7 repelling beads joined by 11 springs

Classical beads a to g move in three dimensions. Each of the springs ab, af, bc, bf, bg, cd, cf, de, dg, ef, eg has the energy r²/2, and each of the 21 pairs of beads adds 1/r², r being their distance. Springs can cross. Enclose the lowest energy E₀.

Bounds are rounded outwards (lower ones down, upper ones up), the best c down, and energies in other dimensions up. Gaps come from the printed bounds.

For any w > 0, 1/r² ≥ m(w) − wr²/2 with m = √(2w), and equality at w = 2/r⁴. Giving each pair a weight w leaves Σ m(w) plus a quadratic form in the positions, with the matrix Ω = L − L(w), where L is the springs' graph Laplacian and L(w) that of the weights. So Ω ⪰ 0 proves E₀ ≥ Σ m(w).

Equal weights. The degrees are 2, 4, 3, 3, 3, 4, 3, and det(λ − L) = λ(λ² − 5λ + 5)(λ² − 8λ + 14)(λ² − 9λ + 19). Its lowest nonzero root, 1.382, must cover the eigenvalue 7w of L(w), so w = 0.1974 (rounded down) and E₀ ≥ 13.19.

Paths. There are 11, 9, 1 pairs at graph distances D = 1, 2, 3. Try w = c/D⁴. By Cauchy–Schwarz a pair's r² is at most D times the sum of r² along a shortest path, so it loads each spring there by c/D³, shared equally among such paths. The loads, divided by c, are
bg ef: 1 + 3/8 + (1/4)/27 = 1.3843
cd: 1 + 2/8 + (1/2)/27 = 1.2685
ab af: 1 + (3/2)/8 + (1/2)/27 = 1.206
bc cf: 1 + (3/2)/8 + (1/4)/27 = 1.1968
de dg: 1 + 1/8 + (1/4)/27 = 1.1343
bf eg: 1 + 1/8 = 1.125
Loads up to 1 keep Ω ⪰ 0, so c ≈ 0.7224. The unrounded c gives m ≈ 1.2020, 0.3005, 0.1336 and E₀ ≥ 16.06. Testing Ω directly allows c = 0.8256, for 17.16.

Free weights. E is convex in the Gram matrix of the beads, so its minimum in 6 dimensions is easy to find, and its unrounded distances give the best w, here rounded down.
pairs | D | r | w | m
ab af | 1 | 1.271 | 0.766 | 1.2377
bc cf | 1 | 1.288 | 0.725 | 1.2042
bf | 1 | 1.192 | 0.991 | 1.4078
bg ef | 1 | 1.382 | 0.548 | 1.0469
cd | 1 | 1.323 | 0.651 | 1.1411
de dg | 1 | 1.248 | 0.823 | 1.2830
eg | 1 | 1.255 | 0.804 | 1.2681
ac | 2 | 2.083 | 0.106 | 0.4604
ae ag | 2 | 2.465 | 0.0541 | 0.3289
bd df | 2 | 1.924 | 0.145 | 0.5385
be fg | 2 | 1.845 | 0.172 | 0.5865
ce cg | 2 | 1.780 | 0.199 | 0.6309
ad | 3 | 2.952 | 0.0263 | 0.2293
Ω has the diagonal 0.228, 0.653, 0.395, 0.387, 0.4, 0.653, 0.4, and exact elimination finds only the positive pivots 0.228, 0.412, 0.279, 0.006, 0.009, 0.002. So E₀ ≥ 18.219. Weights of 14 digits (<0.01 s) give 18.233099, and with the best of 150 descents in 3D,
18.233099 ≤ E₀ ≤ 18.233100.

Relative to the upper bound, the gap is 28% with equal weights, 12% with paths, 5.9% with the best c and under 0.0001% with free weights. The relaxed optimum spans 3 dimensions (numerically), with Σx² = 5.88, 1.77, 1.50 along its principal axes. The best energies found in 1D (26.2063) and in 2D (19.5669) obey the same bound.